Size consistency of a 2-RDM bound: one C–N σ bond and one lone pair of methylhydrazine with its C–N2 bond stretched to 2.50 Å, far from two N–H σ bonds of fluoramine with its N–H3 and N–H4 bonds stretched to 1.40 Å

A. Methylhydrazine (CH₆N₂, SMILES CNN, with its heavy atoms numbered from the left), with its C–N2 bond stretched from 1.45 to 2.50 Å. We keep 4 electrons in 3 atom-centred combinations of RHF/cc-pVDZ orbitals, and freeze the other 22. They are 1 = sp(N2), 2 = sp(C→N2), 3 = p(N2→C).

B. Fluoramine (FH₂N, SMILES NF), with its N–H3 and N–H4 bonds stretched from 1.02 to 1.40 Å. We keep 4 electrons in 4 atom-centred combinations of RHF/cc-pVDZ orbitals, and freeze the other 14. They are 4 = sp(N→H3), 5 = s(H3), 6 = sp(N→H4), 7 = s(H4).

H = Σ h_pq E_pq + ½ Σ (pq|rs)(E_pq E_rs − δ_qr E_ps), where E_pq = a_p†a_q + b_p†b_q, and a and b annihilate up and down electrons. Our bounds are for this finite model, defined by these rounded integrals, with h_pq = h_qp, (pq|rs) = (qp|rs) = (rs|pq) and all others zero. All energies are in millihartree.
h11 = −2148, h22 = −1155, h33 = −1904, h44 = −2141, h55 = −1487, h66 = −2141, h77 = −1487, h12 = −37, h13 = −102, h23 = −71, h45 = −227, h46 = −151, h47 = −33, h56 = −33, h57 = −25, h67 = −227
(11|11) = 778, (11|22) = 246, (11|33) = 610, (22|22) = 570, (22|33) = 283, (33|33) = 688, (44|44) = 845, (44|55) = 420, (44|66) = 694, (44|77) = 330, (55|55) = 717, (55|66) = 330, (55|77) = 222, (66|66) = 845, (66|77) = 420, (77|77) = 717
(12|12) = 1, (13|13) = 68, (23|23) = 8, (45|45) = 12, (46|46) = 63, (47|47) = 3, (56|56) = 3, (67|67) = 12
(11|12) = 2, (11|13) = 2, (11|23) = −18, (22|12) = −4, (22|13) = 26, (22|23) = −4, (33|12) = 1, (33|13) = 32, (33|23) = −12, (44|45) = −6, (44|46) = 25, (44|47) = 12, (44|56) = 6, (44|57) = −1, (44|67) = −20, (55|45) = 15, (55|46) = 14, (55|47) = 8, (55|56) = −7, (55|57) = −6, (55|67) = −2, (66|45) = −20, (66|46) = 25, (66|47) = 6, (66|56) = 12, (66|57) = −1, (66|67) = −6, (77|45) = −2, (77|46) = 14, (77|47) = −7, (77|56) = 8, (77|57) = −6, (77|67) = 15
(12|13) = −4, (12|23) = 1, (13|23) = 5, (45|46) = 5, (45|56) = −1, (45|67) = 2, (46|47) = −3, (46|56) = −3, (46|57) = 1, (46|67) = 5, (47|67) = −1

A and B are so far apart that they don't interact, but we treat them as one system, with one electron removed, so N = 7. Does the error of a lower bound add over the two, and how cheaply can we bound the energy E of the lowest doublet to within 0.3, using no density matrix that covers a whole molecule? The variational 2-RDM (two-electron reduced density matrix) lower bound, or bootstrap, is a semidefinite program. Its unknowns are the one- and two-body moments (expectation values), and it minimizes ⟨H⟩ under conditions that the true state meets. The moments that it finds, the minimizer, need not be those of any state. They can be taken real, and averaged over spin rotations, the changes of orbitals' signs that leave H unchanged and a common phase of A's orbitals. For an open shell, averaging over rotations makes the program smaller but the bound weaker. We start with the sum rules ⟨N⟩ = 7, ⟨E_pq N⟩ = 7⟨E_pq⟩ and ⟨S²⟩ = ¾, and with ⟨O†O⟩ ≥ 0 for every O that removes two electrons (the P condition), adds two (Q) or moves one (G). At each step we try further conditions, going on to larger ones, up to a limit, if none gains much. We shortlist them by their results, and from that list keep the cheapest that meets the target, or else the cheapest that gains at least two thirds as much as the best.

For orbital 1, say, α1 = a1†a1, β1 = b1†b1, α1′ = 1 − α1, n1 = E11, m1 = 2 − n1, q1 = n1 − 1, S1 is its spin, and z1, s1 and d1 project on zero, single and double occupation. A configuration lists the number of electrons in each orbital. The upper bound comes from a trial state, here the lowest doublet eigenvector, at −9947.297. Its main configurations, with their weights rounded down, are 2011111 21.7%, 2011120 9.0%, 2012011 9.0%, 2101111 8.7%, 1021111 5.4%, 1111111 4.9%. Numbers are computed in floating point unless they are called proved. Proved bounds are rounded outwards. Unproved energies and gains can be off by 1 in their last digit, as we round them so that they add up. Working uses the printed numbers, an expectation value given without working uses the unrounded moments, and a 0 may be a small number rounded.

The best way to share the electrons is A with 3 electrons and spin ½, at −4382.731, and B with 4 electrons and spin 0, at −5564.566. On each alone, P, Q and G leave gaps of 0.381 and 1.761, which add up to 2.142. H has no terms that link A and B, so equally good minimizers can differ in the moments that do, and a difference or violation there may cost no energy.

Step 1. P, Q and G give −9961.674, which leaves a gap of 14.377. We show a few of the moments, rounded, in units of 10⁻³. We mostly pick ones that differ a lot from the trial state's, or that a test below depends on.
moment | meaning | trial state | minimizer
m1 | holes in sp(N2) of A | 264 | 233
n2 | electrons in sp(C→N2) of A | 343 | 493
q5 | excess electrons in s(H3) of B | −164 | −206
q4q6 | excess electrons in sp(N→H3) of B times excess electrons in sp(N→H4) of B | −14 | −61
S2·S3 | spin correlation of sp(C→N2) of A and p(N2→C) of A | −87 | −172
E23 | an electron from p(N2→C) of A to sp(C→N2) of A | 540 | 576
E23m3 | an electron from p(N2→C) of A to sp(C→N2) of A, times holes in p(N2→C) of A | 363 | 373
Against the trial state, the minimizer changes the terms of H that move no electrons by −46.23. Among the others, it saves most on moving an electron from p(N2→C) of A to sp(C→N2) of A (−9.16), then an electron from sp(N→H3) of B to sp(N→H4) of B (−7.90).

From the trial state to the minimizer, A's mean number of electrons goes 3.0000 → 3.1371, its variance 0.0000 → 0.0200 and its squared spin 0.7500 → 0.6548. A's energy changes by −70.2434, and B's by +55.8666.

At each step we separately build a bound on each molecule's own energy, and may reserve a numbered test for one of them, even if other kinds of test promise more. To find the other numbered tests, we scan thousands of simple inequalities at the minimizer, and pick a few that it breaks, favouring short ones with a large estimated gain.

(1) An odd number of electrons in sp(C→N2) of A and p(N2→C) of A leaves a net spin. With Y = 2 m1 − n2 − q3 and T = S2 + S3, Y + 2Tz is odd, so its square is at least 1, and averaging over rotations gives 3Y² + 4T² ≥ 3.
⟨Y²⟩ = ⟨1 + 4 m1 + n2 + 8 z1 + 2 d2 − s3 − 4 m1n2 − 4 m1q3 + 2 n2q3⟩ = 1000 + 4(233) + 493 + 8(8) + 2(4) − 647 − 4(149) − 4(132) + 2(−252) = 222
⟨T²⟩ = ⟨¾ s2 + ¾ s3 + 2 S2·S3⟩ = ¾(485) + ¾(647) + 2(−172) = 505
⟨3Y² + 4T² − 3⟩ = 3(222) + 4(505) − 3000 = −314, which is impossible. The trial state gives 70. Mixing in 314/384 ≈ 82% of the trial state would repair it, so alone it can close at most that much of the gap.

Erdahl's T2 condition is ⟨O†O + OO†⟩ ≥ 0 for any sum O of products of a creator followed by two annihilators. The three-body terms cancel.
(2) This tests the amplitude for moving an electron from p(N2→C) of A to sp(C→N2) of A with the T2 operators u = b2†a2a3 and v = b3†a2a3, writing (u,v) for ⟨u†v + vu†⟩.
(u,u) = ⟨α2β2′α3 + α2′β2α3′⟩ = ⟨½ n2 − d2 + ⅔ S2·S3⟩ = ½(493) − 4 + ⅔(−172) ≈ 128
(v,v) = ⟨α2α3β3′ + α2′α3′β3⟩ = ⟨½ s3 + ⅔ S2·S3⟩ = ½(647) + ⅔(−172) ≈ 209
(u,v) = ⟨b2†b3 − b2†b3α2 − b2†b3α3⟩ = ⟨−½ E23n2 + ½ E23m3⟩ = −½(37) + ½(373) = 168
For O = 5u − 4v, (O,O) = 25(128) + 16(209) − 40(168) = −176, which is impossible. The trial state gives 319.

(3) Let F be the part of H on molecule B.
Diagonalizing it for each number of electrons and spin that can occur there, and rounding down to eighths, shows that F is at least: (0, 0) 0, (1, ½) −2370.75, (2, 0) −3996.125, (2, 1) −3891.125, (3, ½) −4999.5, (3, 3/2) −4589, (4, 0) −5564.625, (4, 1) −5270.5, (4, 2) −4933, (5, ½) −5360.75, (5, 3/2) −5071.875, (6, 0) −4705.5, (6, 1) −4721.25, (7, ½) −3599, (8, 0) −1910.
With X = n4 + n5 + n6 + n7 − 4, it follows that F ≥ L = −5564.625 − 565 X. This is a subsystem constraint.
As plain numbers, the minimizer has ⟨F⟩ = −5508.7 and ⟨X⟩ = −0.1371, so ⟨F − L⟩ = −5508.7 + 5564.625 + 565(−0.1371) ≈ −21.54, which is impossible. The trial state gives 0.06.

T1 is like T2, but for products of three annihilators. Braces limit O to some orbitals. Three sets in braces give the orbitals for each of O's three factors. Doublet or quartet limits O to that spin.
A condition's cost is its number of Lagrange multipliers: one for an equation or inequality, and r(r + 1)/2 for each spin block with r rows, which makes 3724 for P, Q and G. Its least eigenvalue is that of its matrix at the current minimizer, in the moments' units, with a row for each distinct product of operators. Its gain is the rise in the bound when we add it and solve again.
We usually include T1 or T2 on one whole molecule, drawn at random. To search for good orbitals for another condition, we estimate the gains of many choices, solve with up to three of the most promising, and list the best. Other candidates may just take the orbitals of a numbered test. In all we solve with 18 conditions, and list 11.
condition | cost | least eigenvalue | gain
(1) alone | 1 | – | 2.618
(3) alone | 1 | – | 12.245
(2) with any coefficients | 3 | −4.4 | 0.171
T2 on {2,3}†{2}{3} | 13 | −4.4 | 0.171
quartet T1 on {1,2,3,4,5} | 55 | −11 | 2.190
(1) for every choice of orbitals | 105 | – | 2.618
T1 on {5,6}{4,5,7}{4,6,7} | 181 | −16 | 8.644
T1 on {4,5,6,7} | 220 | −18 | 9.720
quartet T2 on {4,5,6,7} | 300 | −10 | 1.303
T2 on {5,6,7}†{4,6}{5,7} | 378 | −5.3 | 0.632
T2 on {1,2,3} | 423 | −8.8 | 0.969
We keep (3) alone, and the gap falls to 2.132.

Step 2. The unit is now 10⁻⁴.
moment | meaning | trial state | minimizer
m1q3 | holes in sp(N2) of A times excess electrons in p(N2→C) of A | 1374 | 1521
S2·S3 | spin correlation of sp(C→N2) of A and p(N2→C) of A | −872 | −958
S4·S6 | spin correlation of sp(N→H3) of B and sp(N→H4) of B | 175 | 248
S5·S7 | spin correlation of s(H3) of B and s(H4) of B | 152 | 233
E31² | a pair from sp(N2) of A to p(N2→C) of A | −577 | −761

A's mean number of electrons goes 3.0000 → 2.9997, its variance 0.0000 → 0.0076 and its squared spin 0.7500 → 0.7269. A's energy changes by −1.908, and B's by −0.224.

(4) An odd number of electrons in molecule A leaves a net spin. With Y = m1 − n2 − q3 and T = S1 + S2 + S3, Y + 2Tz is odd, so 3Y² + 4T² ≥ 3.
⟨Y²⟩ = ⟨1 + m1 + n2 + 2 z1 + 2 d2 − s3 − 2 m1n2 − 2 m1q3 + 2 n2q3⟩ = 10000 + 2706 + 3544 + 2(69) + 2(23) − 6407 − 2(1350) − 2(1521) + 2(−2104) = 77
⟨T²⟩ = ⟨¾ s1 + ¾ s2 + ¾ s3 + 2 S1·S2 + 2 S1·S3 + 2 S2·S3⟩ = ¾(2568) + ¾(3498) + ¾(6407) + 2(−178) + 2(93) + 2(−958) ≈ 7269
⟨3Y² + 4T² − 3⟩ = 3(77) + 4(7269) − 30000 = −693, which is impossible. The trial state gives 0.

(5) X = m1 − q3, or 3 less the electrons in sp(N2) of A and p(N2→C) of A, takes integer values, so X² ≥ X.
⟨X⟩ = ⟨m1 − q3⟩ = 2706 − (−842) = 3548
⟨X²⟩ = ⟨1 + m1 + 2 z1 − s3 − 2 m1q3⟩ = 10000 + 2706 + 2(69) − 6407 − 2(1521) = 3395
⟨½X(X − 1)⟩ = ½(3395) − ½(3548) = −76.5, which is impossible. The trial state gives 36.

(6) Let F be the part of H on molecule B.
Diagonalizing it for each number of electrons and spin that can occur there shows that F is at least: (0, 0) 0, (1, ½) −2370.75, (2, 0) −3996.125, (2, 1) −3891.125, (3, ½) −4999.5, (3, 3/2) −4589, (4, 0) −5564.625, (4, 1) −5270.5, (4, 2) −4933, (5, ½) −5360.75, (5, 3/2) −5071.875, (6, 0) −4705.5, (6, 1) −4721.25, (7, ½) −3599, (8, 0) −1910.
With X = n4 + n5 + n6 + n7 − 4 and T = S4 + S5 + S6 + S7, it follows that F ≥ L = −5564.625 − 207 X + 280 X² + 68 T².
As plain numbers, the minimizer has ⟨F⟩ = −5564.79, ⟨X⟩ = 0.0003, ⟨X²⟩ = 0.0076 and ⟨T²⟩ = 0.0006, so ⟨F − L⟩ = −5564.79 + 5564.625 + 207(0.0003) − 280(0.0076) − 68(0.0006) ≈ −2.27, which is impossible. The trial state gives 0.06.

We can ask that a few orbitals have a positive reduced density matrix, with only the electron numbers and spins that the other orbitals can complete. Its higher moments are new unknowns, shared with any other condition on those orbitals. A density matrix has a row for each allowed state. Higher moments are chosen to make the least eigenvalue as large as possible, even where kept conditions share them.
We solve with 15 conditions, and list 10.
condition | cost | least eigenvalue | gain
(6) alone | 1 | – | 0.095
density matrix of {1,3} | 15 | −14 | 0.888
(5) for every choice of orbitals | 21 | – | 0.627
T1 on {1,3}{1,3}{2,3} | 22 | −73 | 1.540
(4) for every choice of orbitals | 35 | – | 0.261
quartet T2 on {1,2,3} | 45 | −54 | 0.622
T2 on {2,3}†{1,3}{1,2,3} | 157 | −89 | 1.329
quartet T1 on {1,2,3,4,6,7} | 210 | −29 | 0.261
T2 on {1,2,3} | 423 | −107 | 1.671
T2 on {4,5,6,7} | 2380 | −67 | 0.100
The last addition has raised the gain of T2 on {1,2,3} from 0.969 to 1.671. We keep T1 on {1,3}{1,3}{2,3}, and the gap falls to 0.592.

Step 3.
moment | meaning | trial state | minimizer
m1n2 | holes in sp(N2) of A times electrons in sp(C→N2) of A | 1350 | 1386
m1q3 | holes in sp(N2) of A times excess electrons in p(N2→C) of A | 1374 | 1412
S4·S6 | spin correlation of sp(N→H3) of B and sp(N→H4) of B | 175 | 289
S5·S7 | spin correlation of s(H3) of B and s(H4) of B | 152 | 239
E23 | an electron from p(N2→C) of A to sp(C→N2) of A | 5400 | 5428

A's mean number of electrons goes 3.0000 → 3.0085, its variance 0.0000 → 0.0027 and its squared spin 0.7500 → 0.7479. A's energy changes by −5.349, and B's by +4.757.

(7) X = n2 + q3 − m1, the electrons in molecule A less 3, takes integer values, so X² ≥ X.
⟨X⟩ = ⟨n2 + q3 − m1⟩ = 3495 + (−746) − 2663 = 86
⟨X²⟩ = ⟨1 + m1 + n2 + 2 z1 + 2 d2 − s3 − 2 m1n2 − 2 m1q3 + 2 n2q3⟩ = 10000 + 2663 + 3495 + 2(43) + 2(32) − 6515 − 2(1386) − 2(1412) + 2(−2084) = 29
⟨½X(X − 1)⟩ = ½(29) − ½(86) = −28.5, which is impossible. The trial state gives 0.

We solve with 13 conditions, and list 7.
condition | cost | least eigenvalue | gain
(7) alone | 1 | – | 0.355
(7) for every choice of orbitals | 35 | – | 0.355
T1 on {1,2,3} | 37 | −22 | 0.288
quartet T1 on {1,2,4,5,6,7} | 210 | −9.7 | 0.000
quartet T2 on {4,5,6,7} | 300 | −31 | 0.000
T2 on {6,7}†{4,5}{4,5,6,7} | 355 | −37 | 0.000
T2 on {1,2,3} | 423 | −26 | 0.360
We keep (7) alone, and the gap falls to 0.237.

In place of our additions, the density matrices of {1,2,3} and {4,5,6,7} would treat each molecule exactly, cost 1048 and leave 0.000. Since H conserves A's number of electrons, we could also fix it with further sum rules, and take the least of the bounds for all possible numbers. For those nearest the trial state's, P, Q and G alone then give −8987.412 for 2, −9949.453 for 3 and −9758.093 for 4.

T2′ extends T2 by letting each of its two squares add its own single annihilators, on any of the same orbitals, to O.
Our three additions cost 24, and meet the target. Leaving out each addition in turn would lose 2.653, 1.895 and 0.355. For comparison, P, Q and G would leave 1.667 with all of T1 at a cost of 6958, or 4.844 with all of T2′ at a cost of 74781.

For the member of the multiplet with Sz = S, which S₊ annihilates, instead of the average over rotations, P, Q and G alone would cost 10675 and leave an energy gap of 7.531.

For the conditions that we kept, the Lagrange multipliers write H as a constant plus terms with nonnegative expectation values (a sum-of-squares certificate, too long to print). Rounding them and the trial state, checking in exact arithmetic and rounding the result outwards proves −9947.534 ≤ E ≤ −9947.296.
Evaluating the certificate in the trial state shows where the remaining gap is, rounded so as to add up: 0.008 in P, 0.095 in Q, 0.075 in G and 0.059 in (3). The other conditions have under 0.001 each.